The order of the levels of the attractive Hellmann potential

In the continuum in three dimensions, H = −½∇² + V(r) in atomic units, with V(r) = −(1 + 10e^(−5r))/r. A level's label starts with its number of radial nodes plus ℓ + 1. In what order do the lowest levels come, and how short a proof does each step have?

Bounds are rounded outwards (lower ones down, upper ones up), and each staircase's heights away from the curve that it bounds, sometimes with an extra margin. Gaps between levels come from the printed numbers.

At a fixed energy ε, w = √r times the radial function obeys w″ = Qw in the variable ln r, with Q = (ℓ + ½)² + 2r²(V − ε). By Sturm's theorem its zeros count the sector's levels below ε, and raising Q can only remove zeros. So a staircase above Q can prove that one level is below ε, and a staircase below Q that the next is above. The table lists consecutive levels from a validated integration, with the running number of states, not counting spin. It then gives the gap to the next level, between the middles of their intervals and relative to the lower one's binding energy, a separating ε, and the fewest steps found for the two staircases, with at most 60 each and round radii.

level | E between | states | gap | ε | steps
1s | −24.12 and −24.11 | 1 | 98% | −4 | 5 + 4
2s | −0.3852 and −0.3851 | 2 | 67% | −0.17 | 5 + 3
2p | −0.1282 and −0.1281 | 5 | 15% | −0.122 | 28 + 33
3s | −0.1086 and −0.1085 | 6 | 48% | −0.07 | 9 + 7
3p | −0.05667 and −0.05666 | 9 | 2.0% | – | none found
3d | −0.05556 and −0.05555 | 14 | 9.1% | – | none found
4s | −0.05049 and −0.05048 | 15 | 37% | −0.037 | 13 + 13
4p | −0.031740 and −0.031739 | 18 | 1.5% | – | none found
4d | −0.031252 and −0.031251 | 23 | – | – | –

Three of these pairs of staircases are written out below. On a step of height ±k², let a be k times its length in ln r. Then y = w′/w becomes k(y + k tanh a)/(k + y tanh a) for +k², and k(y − k tan a)/(k + y tan a) for −k². A finite first step starts w at y = k, and the last step adds a zero if it's entered with y < −k. A wall is an infinitely high step, which starts w at zero or ends the count. Each row gives the radius where a step ends, its height (proved in interval arithmetic), a, the new y and the zeros so far. The proof itself uses unrounded a and y.

For 2s < −0.17, Q = 0.25 − 2r + 0.34r² − 20r e^(−5r), and a staircase above Q must give at least two zeros:
r | height | a | y | zeros
0.048 | 0.26 | – | 0.5099 | 0
0.135 | −0.6 | 0.8010 | −0.1723 | 0
4.9 | −1.38 | 4.219 | −3.243 | 1
8.2 | 6.72 | 1.335 | 11.08 | 2
∞ | wall | – | – | 2

For 2p > −0.17, Q = 2.25 − 2r + 0.34r² − 20r e^(−5r), and a staircase below Q must give no zeros:
r | height | a | y | zeros
1.2 | 0.28 | – | 0.5292 | 0
6.6 | −0.692 | 1.418 | −0.9500 | 0
∞ | 3.86 | – | k ≈ 1.965 | 0

For 3s < −0.07, Q = 0.25 − 2r + 0.14r² − 20r e^(−5r), and a staircase above Q must give at least three zeros:
r | height | a | y | zeros
0.034 | 0.26 | – | 0.5099 | 0
0.076 | −0.39 | 0.5023 | 0.1152 | 0
0.16 | −0.94 | 0.7218 | −0.6683 | 0
1.5 | −1.49 | 2.732 | −0.1117 | 1
4.5 | −2.45 | 1.720 | 6.999 | 2
9.8 | −5.9 | 1.890 | −1.861 | 2
13 | −2.08 | 0.4075 | −5.606 | 2
21 | 20 | 2.145 | 5.713 | 3
∞ | wall | – | – | 3

For 3p > −0.07, Q = 2.25 − 2r + 0.14r² − 20r e^(−5r), and a staircase below Q must give at most one zero:
r | height | a | y | zeros
0.96 | 0.3 | – | 0.5477 | 0
1.55 | −0.53 | 0.3488 | 0.2222 | 0
2.25 | −1.55 | 0.4640 | −0.3679 | 0
3.3 | −2.83 | 0.6443 | −1.953 | 0
12 | −4.9 | 2.858 | −1.039 | 1
16 | −1.6 | 0.3639 | −2.214 | 1
∞ | 6.08 | – | k ≈ 2.466 | 1

For 4s < −0.037, Q = 0.25 − 2r + 0.074r² − 20r e^(−5r), and a staircase above Q must give at least four zeros:
r | height | a | y | zeros
0.023 | 0.3 | – | 0.5477 | 0
0.049 | −0.2 | 0.3382 | 0.2729 | 0
0.083 | −0.6 | 0.4082 | −0.05395 | 0
0.165 | −1 | 0.6871 | −0.9149 | 0
1.2 | −1.5 | 2.430 | 0.08579 | 1
1.8 | −2.1 | 0.5876 | −0.8460 | 1
4.4 | −3.1 | 1.574 | 3.637 | 2
6.5 | −7.1 | 1.040 | −0.2707 | 2
20.5 | −9.6 | 3.559 | −1.711 | 3
24.5 | −4.3 | 0.3696 | −3.695 | 3
29 | 4.5 | 0.3577 | −7.375 | 3
41 | 42.7 | 2.263 | 9.389 | 4
∞ | wall | – | – | 4

For 4p > −0.037, Q = 2.25 − 2r + 0.074r² − 20r e^(−5r), and a staircase below Q must give at most two zeros:
r | height | a | y | zeros
0.89 | 0.3 | – | 0.5477 | 0
1.25 | −0.2 | 0.1519 | 0.4036 | 0
1.65 | −0.9 | 0.2634 | 0.1326 | 0
2.2 | −1.8 | 0.3860 | −0.3967 | 0
2.8 | −2.8 | 0.4035 | −1.236 | 0
3.8 | −4.3 | 0.6333 | −4.906 | 0
7.5 | −8.6 | 1.994 | 0.3409 | 1
8.9 | −9.7 | 0.5330 | −1.406 | 1
20 | −11.3 | 2.722 | 0.07972 | 2
23.5 | −8.2 | 0.4618 | −1.327 | 2
27.5 | −3.9 | 0.3104 | −2.499 | 2
33 | 3.2 | 0.3261 | −3.458 | 2
∞ | 16.8 | – | k ≈ 4.099 | 2